Four estimates tested against bounds for the spin-1/2 XXZ model on a graph of six sites and eleven bonds

The bonds ⟨ij⟩ are 1–2, 1–3, 1–4, 2–4, 2–5, 3–4, 3–5, 3–6, 4–5, 4–6, 5–6. H = Σ J [Δ SᵢᶻSⱼᶻ − SᵢˣSⱼˣ − SᵢʸSⱼʸ], in the sector whose total Sᶻ is N below its maximum. On which side of the lowest eigenvalue E₀ do the usual estimates from three moments of a state φ fall?
  (a) N = 3; J = 4 on 3–4, 4–5, 16 on 1–2, 1–4, 2–4 and 8 elsewhere; Δ = 0; φ is built from a configuration of lowest energy
  (b) N = 3; J = 4; Δ = 2; φ is built from a configuration of lowest energy

Bounds are rounded outwards (lower ones down, upper ones up), while estimates and Ritz values are rounded to the nearest. Percentages come from the rounded numbers as printed.

(a) No off-diagonal element is positive, so by Perron–Frobenius some ground state is nonnegative and has every symmetry. Up to the site permutation (1 2)(3 5), and flipping all spins, the amplitudes (with their weights) are ψ₁ on ↓↓↓↑↑↑ (4), ψ₂ on ↓↓↑↓↑↑ (2), ψ₃ on ↓↓↑↑↑↓ (2), ψ₄ on ↓↑↓↓↑↑ (4), ψ₅ on ↓↑↓↑↓↑ (4), ψ₆ on ↓↑↑↓↓↑ (4). The weight w counts the configurations that share an amplitude. H is symmetric for the squared norm Σ wψ², and ⟨H⟩ = Σ wψ(Hψ)/Σ wψ². On the amplitudes, H acts as
  (Hψ)₁ = −4ψ₁ − 2ψ₂ − 4ψ₃ − 8ψ₄ − 4ψ₅ − 8ψ₆
  (Hψ)₂ = −4ψ₁ − 4ψ₃ − 8ψ₆
  (Hψ)₃ = −8ψ₁ − 4ψ₂ − 16ψ₅ − 8ψ₆
  (Hψ)₄ = −8ψ₁ − 4ψ₄ − 6ψ₅ − 12ψ₆
  (Hψ)₅ = −4ψ₁ − 8ψ₃ − 6ψ₄ − 8ψ₅ − 6ψ₆
  (Hψ)₆ = −8ψ₁ − 4ψ₂ − 4ψ₃ − 12ψ₄ − 6ψ₅ − 4ψ₆

φ = (1, 0, 0, 0, 0, 0) has Hφ = (−4, −4, −8, −8, −4, −8) and H²φ = (200, 112, 176, 184, 208, 232). Its means of H, H² and H³ are −16/4, 800/4, −23552/4, so its energy is η = −4, with variance σ² = 184 and third central moment κ = −3616. In the span of φ and Hφ, the Ritz values are η + y ± √(y² + σ²) with y = κ/(2σ²), here −318/23 ± √(51076/529 + 184) ≈ −30.576, 2.924, and φ's squared overlap with the lower state is p = [1 + y/√(y² + σ²)]/2 ≈ 0.207.

For any positive ψ, the lowest level is a weighted average of the entry-by-entry ratios Hψ/ψ, as the overlap of ψ with that nonnegative ground state shows. So the least ratio is a lower bound (Barta), while ⟨H⟩ is an upper bound. ψ = (49, 28, 57, 51, 54, 59) gives Hψ = (−1576, −896, −1840, −1628, −1744, −1904), with ratios of about −32.16, −32, −32.28, −31.92, −32.30, −32.27. The least gives E₀ ≥ −872/27 ≥ −32.2963, and ⟨H⟩ = (−308896 − 50176 − 209760 − 332112 − 376704 − 449344)/(9604 + 1568 + 6498 + 10404 + 11664 + 13924) ≤ −32.1827.

Hence −32.2963 ≤ E₀ ≤ −32.1827, a gap of 0.35% of the trial energy's depth below the best unsymmetrized configuration (at 0). Numerically (uncertified) E₀ ≈ −32.1834, so the lower bound has over 99% of the slack.

Set against that enclosure, the estimates from φ (with the Ritz values and p unrounded) are
  Weinstein, η − σ: −17.565, above E₀
  Temple, η − σ²/(β − η) with the upper Ritz value for β: −30.576, above E₀
  Davidson, which multiplies the lower Ritz value's gain on η by 2 − p: −51.659, below E₀
  connected moments, η − σ⁴/κ: 5.363, above E₀
Temple's formula has returned the lower Ritz value, an upper bound: it needs a β that is at most the second level. Weinstein's interval η ± σ always holds some level, but here not the lowest.

(b) Now
  (Hψ)₁ = −4ψ₁ − 2ψ₂ − 2ψ₃ − 2ψ₄ − 2ψ₅ − 2ψ₆
  (Hψ)₂ = −4ψ₁ + 2ψ₂ − 2ψ₃ − 4ψ₆
  (Hψ)₃ = −4ψ₁ − 2ψ₂ − 6ψ₃ − 4ψ₅ − 4ψ₆
  (Hψ)₄ = −2ψ₁ − 4ψ₄ − 4ψ₅ − 4ψ₆
  (Hψ)₅ = −2ψ₁ − 2ψ₃ − 4ψ₄ − 8ψ₅ − 4ψ₆
  (Hψ)₆ = −2ψ₁ − 2ψ₂ − 2ψ₃ − 4ψ₄ − 4ψ₅ − 12ψ₆

φ = (0, 0, 0, 0, 0, 1) has Hφ = (−2, −4, −4, −4, −4, −12) and H²φ = (64, 56, 104, 84, 108, 196). Its means of H, H² and H³ are −48/4, 784/4, −14272/4, so η = −12, with σ² = 52 and κ = 32. The Ritz values are −152/13 ± √(16/169 + 52) ≈ −18.910, −4.475, and p ≈ 0.521.

ψ = (23, 18, 37, 27, 39, 55) gives Hψ = (−444, −350, −726, −530, −760, −1080), with ratios of about −19.30, −19.44, −19.62, −19.63, −19.49, −19.64. The least gives E₀ ≥ −216/11 ≥ −19.6364, and ⟨H⟩ = (−40848 − 12600 − 53724 − 57240 − 118560 − 237600)/(2116 + 648 + 2738 + 2916 + 6084 + 12100) = −5538/283 ≤ −19.5689.

Hence −19.6364 ≤ E₀ ≤ −19.5689, a gap of 0.71% of the trial energy's depth below the best unsymmetrized configuration (at −10). Numerically E₀ ≈ −19.5696, so the lower bound has 99% of the slack.

Set against that enclosure, the estimates from φ (with the Ritz values and p unrounded) are
  Weinstein: −19.211, above E₀
  Temple: −18.910, above E₀
  Davidson: −22.218, below E₀
  connected moments: −96.500, below E₀